The anatomy of a DQG certificate for carbon trioxide (CO₃) with O2–O3 at 1.6 Å, (8e, 8o)

The model geometry is planar C2v, with these bond lengths in Å: C–O1 1.16; C–O2, C–O3 1.31; O2–O3 1.47. From there O2–O3 is set to 1.6 Å, with the other exactly given coordinates fixed. H is the Coulomb Hamiltonian of 8 electrons in the 8 natural orbitals of a ¹A₁ CASSCF/def2-SVP solution, with 11 inner orbitals (6 a₁, 1 a₂, 1 b₁, 3 b₂) kept full. This finite model is defined by its integrals in double precision, and its lower bounds say nothing about the continuum.

Orbitals (C2v labels; main atomic weights):
1 (a₁): σ(C–O2, C–O3); O2/O3 2p 66%, C 2p 16%
2 (b₂): σ(C–O2, C–O3); O2/O3 2p 68%, C 2p 23%
3 (b₁): π(C–O1); O1 2p 71%, C 2p 26%
4 (a₁): σ(O2–O3); O2/O3 2p 96%
5 (b₂): σ*(O2–O3); O2/O3 2p 96%
6 (b₁): π*(C–O1); C 2p 58%, O1 2p 27%
7 (a₁): σ*(C–O2, C–O3); C 2s 41%, O2/O3 2p 24%, non-valence 11%
8 (b₂): σ*(C–O2, C–O3); C 2p 51%, O2/O3 2p 21%, non-valence 12%

The determinant Φ with occupations |22220000⟩ lies at −262.0933 hartree. E is H's lowest singlet eigenvalue, in millihartree (mEh) from there, and −E will be called the correlation energy. Which spin and symmetry blocks of the D, Q and G conditions carry the lower bound, and which squares hold its slack?

Energy bounds are rounded outwards (lower ones down, upper ones up). The gaps and percentages that follow come from the printed numbers, except the channels' shares in Φ and Ψ, which are rounded to add up to 100%.

⟨H⟩ is linear in the one- and two-electron density matrices (the moments), so its minimum under conditions that every state obeys is a lower bound, here certified in interval arithmetic. The minimizing moments are called the optimum. With annihilators a, occupations n = a†a and their total N, ⟨B†B⟩ ≥ 0 for any linear combination B of monomials aa (D), a†a† (Q) or a†a (G). For aaa (T1) or a†aa (T2), the three-electron terms cancel in ⟨B†B + BB†⟩ ≥ 0. T2′ is ⟨B†B + CC†⟩ ≥ 0, where C is of type a†aa and B adds single annihilators to it. The moments are spin-invariant, and obey the sum rules ⟨X(N − 8)⟩ = ⟨XS_z⟩ = 0 for X = 1 or a†a. So the 8 electrons form 10 singlet and 18 triplet pairs, as do the 8 holes. The singlet operators are P(p,q) = (a_p↑a_q↓ + a_q↑a_p↓)/√2, P(p,p) = a_p↑a_p↓ and C(p,q) = (a†_p↑a_q↑ + a†_p↓a_q↓)/√2, and the triplets are represented by R(p,q) = a_p↑a_q↑ and M(p,q) = a†_p↑a_q↓. Each condition thus splits into a singlet and a triplet channel, which are matrices with a row for each operator.

Full CI (480 ¹A₁ functions) gives a state Ψ with the leading weights |22220000⟩ 0.894, |22202000⟩ 0.058, |22020200⟩ 0.020, |21211010⟩ 0.0080, |11220011⟩ 0.0059, |12211001⟩ 0.0029 and occupations 1.984, 1.973, 1.957, 1.867, 0.133, 0.043, 0.025, 0.018. Ψ proves E ≤ −157.262 and is numerically exact, so a lower bound's gap to that is its own slack. DQG gives E ≥ −167.83 in 0.3 s, a gap of 10.568 mEh, or 6.7% of the correlation energy.

The multipliers found write H − L = Σ w B†B, with L the bound and w ≥ 0 in mEh, up to the sum rules and the spin average. So in Φ the squares add up to −L = 167.83 mEh. These are the largest, with the leading terms of each normalized B (all such details are uncertified).
block | terms of B that annihilate Φ | its other terms | w | ⟨B†B⟩ in Φ | product
G singlet B₂ | 0.50 C(2,7) − 0.44 C(4,5) − 0.37 C(1,8) + … | −0.19 C(5,4) + 0.07 C(7,2) − 0.04 C(8,1) + … | 1715 | 0.042 | 72.0
G singlet A₁ | 0.60 C(2,8) − 0.59 C(1,7) − 0.30 C(6,6) + … | −0.30 C(3,3) + 0.17 C(4,4) + 0.08 C(2,2) + 0.08 C(8,2) − 0.07 C(7,1) + … | 1533 | 0.011 | 16.9
G singlet A₁ | 0.61 C(3,6) + 0.37 C(6,6) − 0.37 C(1,7) + … | 0.40 C(3,3) − 0.20 C(1,1) − 0.15 C(2,2) + 0.10 C(6,3) + … | 911 | 0.013 | 11.8
G singlet B₂ | 0.77 C(4,5) − 0.44 C(1,2) + 0.36 C(7,8) + … | 0.18 C(5,4) − 0.07 C(7,2) + 0.03 C(8,1) | 301 | 0.039 | 11.7
That is 67% of the sum.

In Ψ they add up to the gap, and the bound would be exact if every B annihilated Ψ. These are the largest there.
block | terms of B that annihilate Φ | its other terms | w | ⟨B†B⟩ in Ψ | product
G singlet B₂ | 0.50 C(2,7) − 0.44 C(4,5) − 0.37 C(1,8) + … | −0.19 C(5,4) + 0.07 C(7,2) − 0.04 C(8,1) + … | 1715 | 0.00067 | 1.15
G singlet B₁ | 0.73 C(1,3) − 0.45 C(7,6) + 0.32 C(6,7) + … | none above 0.01 | 97.6 | 0.0085 | 0.830
G singlet B₂ | 0.77 C(4,5) − 0.44 C(1,2) + 0.36 C(7,8) + … | 0.18 C(5,4) − 0.07 C(7,2) + 0.03 C(8,1) | 301 | 0.0025 | 0.753
G singlet B₂ | 0.56 C(2,7) − 0.51 C(1,8) + 0.36 C(1,2) + … | −0.01 C(8,1) + 0.01 C(5,1) − 0.01 C(5,4) + … | 750 | 0.00083 | 0.623
That is 32% of the sum.

Each channel's share of those two sums, over all its squares before rounding, and the bound without it:
channel | rows | in Φ | in Ψ | E ≥ without it | factor on the gap
D singlet | 36 | 7% | 5% | −172.16 | ×1.41
D triplet | 28 | < 1% | 5% | −168.52 | ×1.07
Q singlet | 36 | 6% | 7% | −171.15 | ×1.31
Q triplet | 28 | < 1% | 4% | −168.37 | ×1.05
G singlet | 64 | 70% | 65% | −536 | ×35.8
G triplet | 64 | 17% | 14% | −181.6 | ×2.30

Without the G singlet, the optimum violates G, for example on orbitals 1, 2 [σ(C–O2, C–O3)] and 7, 8 [σ*(C–O2, C–O3)]. Take B₁ = a†₈↑a₂↑, B₂ = a†₁↑a₇↑ and B₃ = a†₁↓a₇↓.
rounded mean of | Ψ | optimum
B₁†B₁ = n₂↑(1−n₈↑) = n₂↑ − n₂↑n₈↑ | 0.983 | 0.905
B₂†B₂ = (1−n₁↑)n₇↑ = n₇↑ − n₁↑n₇↑ | 0.005 | 0.068
B₃†B₃ = (1−n₁↓)n₇↓ = n₇↓ − n₁↓n₇↓ | 0.005 | 0.068
B₁†B₂ = a†₂↑a₈↑a†₁↑a₇↑ = a†₁↑a†₂↑a₈↑a₇↑ | 0.011 | 0.241
B₁†B₃ = a†₂↑a₈↑a†₁↓a₇↓ = a†₁↓a†₂↑a₈↑a₇↓ | 0.045 | 0.247
B₂†B₃ = a†₇↑a₁↑a†₁↓a₇↓ = −a†₁↓a†₇↑a₇↓a₁↑ | 0.001 | 0.000
For B = B₁ − 2B₂ − 2B₃, the last column gives ⟨B†B⟩ = 0.905 + 4×0.068 + 4×0.068 − 4×0.241 − 4×0.247 + 8×0.000 = −0.503, against 0.807 in Ψ.

Without the G triplet, the optimum violates G, for example on orbitals 3 [π(C–O1)] and 6 [π*(C–O1)]. Take B₁ = a†₆↑a₃↓ and B₂ = a†₃↑a₆↓.
rounded mean of | Ψ | optimum
B₁†B₁ = n₃↓(1−n₆↑) = n₃↓ − n₃↓n₆↑ | 0.978 | 0.974
B₂†B₂ = (1−n₃↑)n₆↓ = n₆↓ − n₃↑n₆↓ | 0.022 | 0.017
B₁†B₂ = a†₃↓a₆↑a†₃↑a₆↓ = −a†₃↑a†₃↓a₆↓a₆↑ | 0.145 | 0.153
In the last column the cross term's size exceeds the Cauchy–Schwarz limit √(0.974×0.017) = 0.129. For B = B₁ − 5B₂, ⟨B†B⟩ = 0.974 + 25×0.017 − 10×0.153 = −0.131, against 0.078 in Ψ.

Without the D singlet, the optimum violates D, for example on orbitals 4 [σ(O2–O3)], 5 [σ*(O2–O3)] and 6 [π*(C–O1)]. Take B₁ = a₄↓a₄↑, B₂ = a₅↓a₅↑ and B₃ = a₆↓a₆↑.
rounded mean of | Ψ | optimum
B₁†B₁ = n₄↑n₄↓ | 0.928 | 0.927
B₂†B₂ = n₅↑n₅↓ | 0.061 | 0.061
B₃†B₃ = n₆↑n₆↓ | 0.021 | 0.023
B₁†B₂ = a†₄↑a†₄↓a₅↓a₅↑ | −0.236 | −0.241
B₁†B₃ = a†₄↑a†₄↓a₆↓a₆↑ | 0.000 | 0.009
B₂†B₃ = a†₅↑a†₅↓a₆↓a₆↑ | 0.000 | −0.037
For B = B₁ + 3B₂ + 2B₃, the last column gives ⟨B†B⟩ = 0.927 + 9×0.061 + 4×0.023 − 6×0.241 + 4×0.009 − 12×0.037 = −0.286, against 0.145 in Ψ.

Without the Q singlet, the optimum violates Q, for example on orbitals 3 [π(C–O1)], 4 [σ(O2–O3)] and 5 [σ*(O2–O3)]. Take B₁ = a†₅↑a†₅↓, B₂ = a†₄↑a†₄↓ and B₃ = a†₃↑a†₃↓.
rounded mean of | Ψ | optimum
B₁†B₁ = (1−n₅↑)(1−n₅↓) = 1 − n₅↑ − n₅↓ + n₅↑n₅↓ | 0.928 | 0.925
B₂†B₂ = (1−n₄↑)(1−n₄↓) = 1 − n₄↑ − n₄↓ + n₄↑n₄↓ | 0.061 | 0.063
B₃†B₃ = (1−n₃↑)(1−n₃↓) = 1 − n₃↑ − n₃↓ + n₃↑n₃↓ | 0.021 | 0.022
B₁†B₂ = a₅↓a₅↑a†₄↑a†₄↓ = a†₄↑a†₄↓a₅↓a₅↑ | −0.236 | −0.243
B₁†B₃ = a₅↓a₅↑a†₃↑a†₃↓ = a†₃↑a†₃↓a₅↓a₅↑ | 0.000 | 0.013
B₂†B₃ = a₄↓a₄↑a†₃↑a†₃↓ = a†₃↑a†₃↓a₄↓a₄↑ | 0.000 | −0.037
For B = B₁ + 3B₂ + 2B₃, the last column gives ⟨B†B⟩ = 0.925 + 9×0.063 + 4×0.022 − 6×0.243 + 4×0.013 − 12×0.037 = −0.270, against 0.145 in Ψ.

Without the D triplet, the optimum violates D, for example on orbitals 1, 2 [σ(C–O2, C–O3)] and 7, 8 [σ*(C–O2, C–O3)]. Take B₁ = a₇↑a₁↑ and B₂ = a₈↑a₂↑.
rounded mean of | Ψ | optimum
B₁†B₁ = n₁↑n₇↑ | 0.0076 | 0.0062
B₂†B₂ = n₂↑n₈↑ | 0.0033 | 0.0019
B₁†B₂ = a†₁↑a†₇↑a₈↑a₂↑ | 0.0047 | 0.0051
In the last column the cross term's size exceeds the Cauchy–Schwarz limit √(0.0062×0.0019) = 0.0034. For B = B₁ − B₂, ⟨B†B⟩ = 0.0062 + 0.0019 − 2×0.0051 = −0.0021, against 0.0015 in Ψ.

Dropping a single symmetry block of G gives these lower bounds, and factors on the gap.
symmetry | rows | singlet | triplet
A₁ | 22 | −517 (×34.0) | −175.75 (×1.75)
A₂ | 12 | −167.83 (×1.00) | −167.83 (×1.00)
B₁ | 12 | −168.49 (×1.06) | −167.83 (×1.00)
B₂ | 18 | −410 (×23.9) | −172.72 (×1.46)

Adding three-index channels to DQG, one at a time:
added | rows | E ≥ | gap closed | seconds
T1 doublet | 168 | −161.64 | 59% | 0.8
T1 quartet | 56 | −166.76 | 10% | 0.4
T2′ doublet | 520 | −157.728 | 96% | 2.7
T2′ quartet | 224 | −161.54 | 60% | 0.9
all four | 968 | −157.726 | 96% | 3.9